Delsarte–Yudin bounds for 54 particles on the sphere S¹⁷ with the Coulomb repulsion 1/r

N = 54 classical particles lie on the unit sphere in ℝ¹⁸, and r is the chord between two. The energy E sums 1/r over all 1431 pairs, and E₀ is its minimum.

Bounds are rounded outwards (lower ones down, upper ones up). Gaps come from the printed bounds.

With t = x·y = 1 − r²/2, a pair has f(t) = 1/(2 − 2t)^(1/2). The zonal polynomials of S¹⁷ are P₁ = t, P₂ = (18t² − 1)/17, P₃ = (20t³ − 3t)/17, P₄ = (440t⁴ − 120t² + 3)/323, … By the addition theorem, each structure factor S_k = 1 + (1/27) Σ_pairs P_k(t) is a sum of squares. For h = Σ c_k P_k,
E = 1458 c₀ − 27 h(1) + Σ_pairs (f − h) + 27 Σ_(k≥1) c_k S_k,
so E₀ ≥ 1458 c₀ − 27 h(1) if h ≤ f and c₁, c₂, … ≥ 0.

Where should h touch f? The uniform moments are ⟨t^j⟩ = 0, 1/18, 0, 1/120, … If S₁ to S_m vanished, a particle's 53 partners would have Σ t^j = 54⟨t^j⟩ − 1 = −1, 2, −1, −11/20, … up to j = m. Rule m, the Gauss or Radau quadrature for these sums, puts w partners at each root t of a polynomial. As f's derivatives are nonnegative, its Hermite interpolant there is an h ≤ f. Each has c_k ≥ 0, and proves E₀ ≥ 27 Σ w f. The last column is the rule's own 1 + Σ w P_(m+1)(t), which no real configuration can make negative. All entries are calculated from the unrounded t and w.
m | polynomial | t (w) | f(t) | lower bound | S_(m+1)
1 | 53t + 1 | −0.019 (53) | 0.7005 | 1002.4 | −2.1
2 | (t + 1)(52t − 1) | −1 (1.98), 0.019 (51.02) | 0.5000, 0.7140 | 1010.29 | −1.2
3 | 35t² + 17t − 1 | −0.539 (6.44), 0.053 (46.56) | 0.5700, 0.7266 | 1012.589 | 1.5
At m = 4, the rule has a root outside (−1, 1). Rule 3 has S₅ = 1.2, S₆ = 0.86, S₇ = 0.99, S₈ = 1.0, S₉ = 1.0, and nothing negative up to k = 16, so by duality those degrees add nothing.

For an explicit h of degree 3, round the nodes to −0.55, −0.55, 0.05, 0.05 (doubled where h is tangent). Calculated unrounded and shown to 6 decimals, f's divided differences are
order 0: 0.567962, 0.567962, 0.725476, 0.725476
order 1: 0.183213, 0.262524, 0.38183
order 2: 0.132184, 0.198843
order 3: 0.111097
h = 0.567962 + 0.183213(t + 0.55) + 0.132184(t + 0.55)² + 0.111097(t + 0.55)²(t − 0.05)
= 0.707035 + 0.356113t + 0.248836t² + 0.111097t³
= 0.720859 + 0.372777 P₁ + 0.235012 P₂ + 0.094433 P₃.
Here f − h = (t + 0.55)²(t − 0.05)² f⁽⁴⁾(ξ)/24 ≥ 0, h(1) = 1.423081 and E₀ ≥ 1012.58.

The best of 1000 numerical descents has, numerically, 4 kinds of site (24 + 16 + 12 + 2), with t from −1 to 0.273. Its verified energy gives 1012.589 ≤ E₀ ≤ 1013.261. Random positions average 1035.85, so the correlation energy (the amount that the upper bound saves) is 22.59. Relative to the correlation energy, the gap is 48% at degree 1, 13% at 2 and 3.0% at 3.

Of the remaining gap of 0.672, Σ (f − h) supplies 93.8% (all shares are uncertified, and from unrounded values). Here the trial's pairs are assigned to the relaxed optimum's nearest shell in t:
r | partners, relaxed | partners, trial | share of gap
1.376 | 46.6 | 49.26 | 79.3%
1.754 | 6.44 | 3.74 | 14.5%
The S_k supply 6.2%. Forbidding P_k at degree 3 adds the last column to the relative gap. A 0 means zero within the solvers' tolerance.
k | c_k | relaxed S_k | trial S_k | share of gap | loss
1 | 0.373 | 0 | 0 | 0% | 740%
2 | 0.236 | 0 | 0.0065 | 6.2% | 45%
3 | 0.0962 | 0 | 0 | 0% | 10%

No slack term can exceed the gap, so a ground state has every r ≥ 0.5 (by interval bounds on the last f − h; the trial's least is 1.206) and S₁ ≤ 0.672/(27c₁) ≤ 0.067, or |Σx| ≤ 2.0.